Which of P, Q, G, T1 and T2 are needed: 3 electrons in 6 orbitals of TiOH

TiOH. It lies in the xy plane. We keep 3 electrons in 6 localized ROHF/def2-SVP orbitals of the doublet, and freeze the other 28. Filled in the mean field: 1 = d(Ti). Half filled: 2 = s(Ti). Empty: 3 = dxz(Ti), 4 = d′(Ti), 5 = outer d(Ti), 6 = outer hybrid(Ti). Outer orbitals lie beyond the valence shells.

H = Σ h_pq E_pq + ½ Σ (pq|rs)(E_pq E_rs − δ_qr E_ps), where E_pq = a_p†a_q + b_p†b_q, and a and b annihilate up and down electrons. Our bounds are for this finite model, defined by these rounded integrals, with h_pq = h_qp, (pq|rs) = (qp|rs) = (rs|pq) and all others zero. Repulsion integrals under 3 were replaced by their mean field. All energies are in millihartree.
h11 = −1237, h22 = −804, h33 = −1231, h44 = −1124, h55 = −345, h66 = −525, h12 = −7, h15 = 188, h16 = 14, h24 = −63, h25 = 8, h26 = 1, h45 = 4, h56 = 22
(11|11) = 636, (11|22) = 298, (11|33) = 609, (11|44) = 575, (11|55) = 477, (11|66) = 357, (22|22) = 259, (22|33) = 298, (22|44) = 297, (22|55) = 273, (22|66) = 256, (33|33) = 635, (33|44) = 575, (33|55) = 461, (33|66) = 351, (44|44) = 630, (44|55) = 439, (44|66) = 333, (55|55) = 403, (55|66) = 321, (66|66) = 321
(12|12) = 8, (13|13) = 13, (14|14) = 27, (15|15) = 106, (16|16) = 32, (23|23) = 8, (24|24) = 13, (25|25) = 17, (26|26) = 46, (34|34) = 27, (35|35) = 6, (36|36) = 11, (45|45) = 10, (46|46) = 7, (56|56) = 47
(11|12) = 6, (11|15) = −164, (11|16) = −11, (11|24) = 34, (11|25) = −6, (11|56) = 9, (22|15) = −19, (22|16) = −3, (33|12) = 6, (33|15) = −154, (33|16) = −10, (33|24) = 34, (33|25) = −5, (33|56) = 8, (44|12) = 6, (44|15) = −147, (44|16) = −10, (44|24) = 29, (44|25) = −3, (44|56) = 8, (55|12) = 3, (55|15) = −85, (55|16) = −11, (55|24) = 24, (55|25) = −5, (55|26) = 7, (66|12) = −13, (66|14) = −13, (66|15) = −24, (66|16) = 5, (66|24) = 15, (66|25) = −22, (66|26) = −8, (66|45) = −4, (66|56) = 9
(12|14) = 6, (12|15) = −4, (12|25) = 10, (12|45) = 3, (13|35) = −4, (14|25) = 8, (14|45) = −10, (15|16) = 5, (15|24) = −8, (15|26) = 3, (15|56) = −7, (16|25) = 3, (16|26) = −31, (16|46) = −11, (16|56) = 33, (23|34) = 6, (25|26) = −4, (25|45) = 3, (25|56) = 5, (26|46) = 10, (26|56) = −41, (46|56) = −12

We want the energy E of the lowest doublet to within 1.5. In which order should the standard conditions be added, and which make others redundant? The variational 2-RDM (two-electron reduced density matrix) lower bound, or bootstrap, is a semidefinite program. Its unknowns are the one- and two-body moments (expectation values), and it minimizes ⟨H⟩ under conditions that the true state meets. The moments that it finds, the minimizer, need not be those of any state. They can be taken real, and averaged over spin rotations and the changes of orbitals' signs that leave H unchanged. For an open shell, averaging over rotations makes the program smaller but the bound weaker. They obey the sum rules ⟨N⟩ = 3, ⟨E_pq N⟩ = 3⟨E_pq⟩ and ⟨S²⟩ = ¾. The usual conditions are ⟨O†O⟩ ≥ 0 for every O that removes two electrons (the P condition), adds two (Q) or moves one (G), and each splits into a singlet and a triplet block by the spin of O. We start with P alone. We leave aside doublet T2, which is by far the largest block. At each step we try several further conditions, and keep the cheapest that meets the target, or else the cheapest that gains at least two thirds as much as the best.

For orbital 1, say, α1 = a1†a1, β1 = b1†b1, α1′ = 1 − α1, n1 = E11, m1 = 2 − n1, q1 = n1 − 1, S1 is its spin, and s1 and d1 project on single and double occupation. A configuration lists the number of electrons in each orbital. The upper bound comes from a truncated configuration-interaction (CI) trial state, here CI in the configurations 111000, 001002, 201000 and 101100, at −2074.604. Its main configurations, with their weights rounded down, are 111000 99.4%, 001002 0.25%, 101100 0.16%, 201000 0.14%. We build several such states with the help of full CI, which is affordable here, and pick one with a small error. Full CI also guides the search, by showing how much is left to gain. Numbers are computed in floating point unless they are called proved. Proved bounds are rounded outwards. Unproved energies and gains can be off by 1 in their last digit, as we round them so that they add up. Working uses the printed numbers, an expectation value given without working uses the unrounded moments, and a 0 may be a small number rounded.

Step 1. P alone gives −2212.089, which leaves a gap of 137.485. We show a few of the moments, rounded, in units of 10⁻³. We mostly pick ones that differ a lot from the trial state's, or that a test below depends on.
moment | meaning | trial state | minimizer
q2 | excess electrons in s(Ti) | −6 | 491
q3 | excess electrons in dxz(Ti) | 0 | −1000
s2 | s(Ti) singly occupied | 994 | 1489
s3 | dxz(Ti) singly occupied | 1000 | 0
S2·S3 | spin correlation of s(Ti) and dxz(Ti) | −408 | 0
E51 | an electron from d(Ti) to outer d(Ti) | 0 | −241
E61E62 | electrons from d(Ti) to outer hybrid(Ti) and from s(Ti) to outer hybrid(Ti) | 65 | 127
Against the trial state, the minimizer changes the terms of H that move no electrons by −58.42. Among the others, it saves most on moving an electron from d(Ti) to outer d(Ti) (−73.76).

To find the numbered tests, we scan thousands of simple inequalities at the minimizer, and pick a few that it breaks, favouring short ones with a large estimated gain.

(1) This tests a diagonal element of Q on s(Ti), with u = a2†b2†.
⟨u†u⟩ = ⟨α2′β2′⟩ = ⟨½ − ½ q2 − ½ s2⟩ = 500 − ½(491) − ½(1489) = −490, which is impossible. The trial state gives 5.6.

Erdahl's T1 condition is ⟨O†O + OO†⟩ ≥ 0 for any sum O of products of three annihilators. The three-body terms cancel. T2 is like T1, but for products of a creator followed by two annihilators. Doublet or quartet limits O to that spin.
A condition's cost is its number of Lagrange multipliers: one for an equation or inequality, and r(r + 1)/2 for each spin block with r rows, which makes 2034 for P, Q and G. Its least eigenvalue is that of its matrix at the current minimizer, in the moments' units, with a row for each distinct product of operators. Its gain is the rise in the bound when we add it and solve again.
condition | cost | least eigenvalue | gain
singlet Q | 231 | −495 | 91.309
triplet Q | 120 | 1.9 | 0.000
singlet G | 666 | −745 | 123.257
triplet G | 666 | −250 | 54.333
doublet T1 | 2485 | −498 | 117.042
quartet T1 | 210 | −1.0 | 0.074
quartet T2 | 4095 | −250 | 82.488
We keep singlet Q, and the gap falls to 46.176.

Step 2.
moment | meaning | trial state | minimizer
s1 | d(Ti) singly occupied | 996 | −97
s3 | dxz(Ti) singly occupied | 1000 | 225
q1q2 | excess electrons in d(Ti) times excess electrons in s(Ti) | 1 | −166
E51 | an electron from d(Ti) to outer d(Ti) | 0 | 11
E51q2 | an electron from d(Ti) to outer d(Ti), times excess electrons in s(Ti) | 0 | −233

(2) This tests the amplitude for moving an electron from d(Ti) to outer d(Ti) with the T1 operators u = a1a2b2 and v = a2b2a5, writing (u,v) for ⟨u†v + vu†⟩.
(u,u) = ⟨α1α2β2 + α1′α2′β2′⟩ = ⟨½ − ½ s2 + ½ q1q2⟩ = 500 − ½(998) + ½(−166) = −82, which is already impossible
(v,v) = ⟨α2β2α5 + α2′β2′α5′⟩ = ⟨½ − ½ q2 − ½ s2 + ½ q2n5⟩ = 500 − ½(0) − ½(998) + ½(−25) = −11.5, which is already impossible
(u,v) = ⟨−a5†a1 + a5†a1α2 + a5†a1β2⟩ = ⟨½ E51q2⟩ = ½(−233) = −116.5
For O = u + v, (O,O) = −82 + (−11.5) + 2(−116.5) = −326.5, which is impossible. The trial state gives 8.9.

(3) Let T = S1 + S2 + S5, the spin of d(Ti), s(Ti) and outer d(Ti), and X = s2 − s1 − s5. If just 2 is singly occupied, X = 1 and a spin is left over, so T² ≥ ¾. Otherwise X ≤ 0. So T² ≥ ¾X.
⟨T² − ¾X⟩ = ⟨(3/2) s1 + (3/2) s5 + 2 S1·S2 + 2 S1·S5 + 2 S2·S5⟩ = (3/2)(−97) + (3/2)(23) + 2(−121) + 2(−32) + 2(−6) = −429, which is impossible. The trial state gives 340.

condition | cost | least eigenvalue | gain
triplet Q | 120 | −3.2 | 0.015
singlet G | 666 | −178 | 40.383
triplet G | 666 | −179 | 10.818
doublet T1 | 2485 | −183 | 25.733
quartet T1 | 210 | −20 | 0.396
quartet T2 | 4095 | −228 | 17.449
We keep singlet G, and the gap falls to 5.793.

Step 3. The unit is now 10⁻⁴.
moment | meaning | trial state | minimizer
d6 | outer hybrid(Ti) doubly occupied | 25 | 71
q2 | excess electrons in s(Ti) | −56 | 405
s3 | dxz(Ti) singly occupied | 10000 | 6137
S2·S3 | spin correlation of s(Ti) and dxz(Ti) | −4078 | 1381
E51² | a pair from d(Ti) to outer d(Ti) | 0 | −854

(4) This tests a diagonal element of T1 on s(Ti) and d′(Ti), with u = a2b2a4.
(u,u) = ⟨α2β2α4 + α2′β2′α4′⟩ = ⟨½ − ½ q2 − ½ s2 + ½ q2n4⟩ = 5000 − ½(405) − ½(9547) + ½(−264) = −108, which is impossible. The trial state gives 48.

(5) This tests a diagonal element of T2 on d(Ti) and outer hybrid(Ti), with u = b6†a1a6.
(u,u) = ⟨α1α6β6′ + α1′α6′β6⟩ = ⟨½ n6 − d6 + ⅔ S1·S6⟩ = ½(111) − 71 + ⅔(−55) ≈ −52, which is impossible. The trial state gives 0.

condition | cost | least eigenvalue | gain
triplet Q | 120 | −644 | 0.094
triplet G | 666 | −1716 | 1.754
doublet T1 | 2485 | −2591 | 1.473
quartet T1 | 210 | −767 | 0.135
quartet T2 | 4095 | −2066 | 2.576
The last addition has raised the gain of triplet Q from 0.015 to 0.094. We keep triplet G, and the gap falls to 4.039.

Step 4.
moment | meaning | trial state | minimizer
d5 | outer d(Ti) doubly occupied | 0 | 27
q2 | excess electrons in s(Ti) | −56 | 536
q3 | excess electrons in dxz(Ti) | 0 | −2447
s3 | dxz(Ti) singly occupied | 10000 | 7393
E51 | an electron from d(Ti) to outer d(Ti) | 0 | −310
Against the trial state, the minimizer changes the terms of H that move no electrons by +14.79. Among the others, it saves most on moving an electron from d(Ti) to outer d(Ti) (−5.54), then a pair from d(Ti) to outer d(Ti) (−4.38), then an electron from s(Ti) to d′(Ti) (−3.68).

(6) This tests the amplitude for moving two electrons from d(Ti) to s(Ti) and d′(Ti) with the T1 operators u = a2b2a4 and v = a1b1a2.
(u,u) = ⟨α2β2α4 + α2′β2′α4′⟩ = ⟨½ − ½ q2 − ½ s2 + ½ q2n4⟩ = 5000 − ½(536) − ½(9418) + ½(−280) = −117, which is already impossible
(v,v) = ⟨α1β1α2 + α1′β1′α2′⟩ = ⟨½ − ½ s1 + ½ q1q2⟩ = 5000 − ½(8175) + ½(282) = 1053.5
(u,v) = ⟨−a4†b2†b1a1⟩ = ⟨−½ E21E41⟩ = −½(−224) = 112
For O = 9u − v, (O,O) = 81(−117) + 1053.5 − 18(112) = −10439.5, which is impossible. The trial state gives 3906.

(7) This tests the amplitude for moving an electron from d(Ti) to outer d(Ti) with the T2 operators u = b5†a1a5 and v = b1†a1a5.
(u,u) = ⟨α1α5β5′ + α1′α5′β5⟩ = ⟨½ n5 − d5 + ⅔ S1·S5⟩ = ½(69) − 27 + ⅔(−16) ≈ −3.2, which is already impossible
(v,v) = ⟨α1β1′α5 + α1′β1α5′⟩ = ⟨½ s1 + ⅔ S1·S5⟩ = ½(8175) + ⅔(−16) ≈ 4077
(u,v) = ⟨b5†b1 − b5†b1α1 − b5†b1α5⟩ = ⟨−½ E51n5 + ½ E51m1⟩ = −½(6) + ½(−300) = −153
For O = 20u + v, (O,O) = 400(−3.2) + 4077 + 40(−153) = −3323, which is impossible. The trial state gives 4980.

condition | cost | least eigenvalue | gain
triplet Q | 120 | 324 | 0.000
doublet T1 | 2485 | −469 | 1.324
quartet T1 | 210 | 82 | 0.000
quartet T2 | 4095 | −203 | 0.822
The last addition has cut the gain of quartet T1 from 0.135 to 0.000. We keep doublet T1, and the gap falls to 2.715.

Step 5.
moment | meaning | trial state | minimizer
d5 | outer d(Ti) doubly occupied | 0 | 23
q3 | excess electrons in dxz(Ti) | 0 | −1754
s3 | dxz(Ti) singly occupied | 10000 | 8067
q1q3 | excess electrons in d(Ti) times excess electrons in dxz(Ti) | 0 | −1566
E51 | an electron from d(Ti) to outer d(Ti) | 0 | −252

(8) This tests the amplitude for moving an electron from d(Ti) to s(Ti) with the T2 operators u = b5†a1a5 and v = b5†a2a5.
(u,u) = ⟨α1α5β5′ + α1′α5′β5⟩ = ⟨½ n5 − d5 + ⅔ S1·S5⟩ = ½(57) − 23 + ⅔(−17) ≈ −5.8, which is already impossible
(v,v) = ⟨α2α5β5′ + α2′α5′β5⟩ = ⟨½ n5 − d5 + ⅔ S2·S5⟩ = ½(57) − 23 + ⅔(−11) ≈ −1.8, which is already impossible
(u,v) = ⟨a2†a1α5 − a2†a1β5⟩ = ⟨−⅙ E21n5 − ⅓ E51E25⟩ = −⅙(8) − ⅓(7) ≈ −3.7
For O = u + v, (O,O) = −5.8 + (−1.8) + 2(−3.7) = −15, which is impossible. The trial state gives 0.

(9) X = −q1 − q3, or 2 less the electrons in d(Ti) and dxz(Ti), takes integer values, so X² ≥ X.
⟨X⟩ = ⟨−q1 − q3⟩ = −1242 − (−1754) = 512
⟨X²⟩ = ⟨2 − s1 − s3 + 2 q1q3⟩ = 20000 − 8368 − 8067 + 2(−1566) = 433
⟨½X(X − 1)⟩ = ½(433) − ½(512) = −39.5, which is impossible. The trial state gives 14.6.

condition | cost | least eigenvalue | gain
triplet Q | 120 | 558 | 0.000
quartet T1 | 210 | 56 | 0.000
quartet T2 | 4095 | −30 | 0.523
We keep quartet T2, and the gap falls to 2.192.

We stop here, at our limit of five steps.

The bound falls short of the target.

T2′ extends T2 by letting each of its two squares add its own single annihilators, on any of the same orbitals, to O.
We are left with singlet P, triplet P, singlet Q, singlet G, triplet G, doublet T1 and quartet T2, which cost 8494 and leave 2.192. For comparison, P, Q and G leave 4.039, and all nine blocks leave 2.192. Adding all of T2′ to those, at a cost of 30201, would leave 1.097.

For the member of the multiplet with Sz = S, which S₊ annihilates, instead of the average over rotations, P, Q and G alone would cost 5772 and leave an energy gap of 1.014.

For the conditions that we kept, the Lagrange multipliers write H as a constant plus terms with nonnegative expectation values (a sum-of-squares certificate, too long to print). Rounding them and the trial state, checking in exact arithmetic and rounding the result outwards proves −2076.797 ≤ E ≤ −2074.604.
Evaluating the certificate in the trial state shows where the remaining gap is, rounded so as to add up: 0.497 in singlet P, 0.233 in triplet P, 0.449 in singlet G, 0.344 in doublet T1 and 0.669 in quartet T2. The other conditions have under 0.001 each. Full CI gives −2075.498, so 0.894 of the gap is the trial state's own error.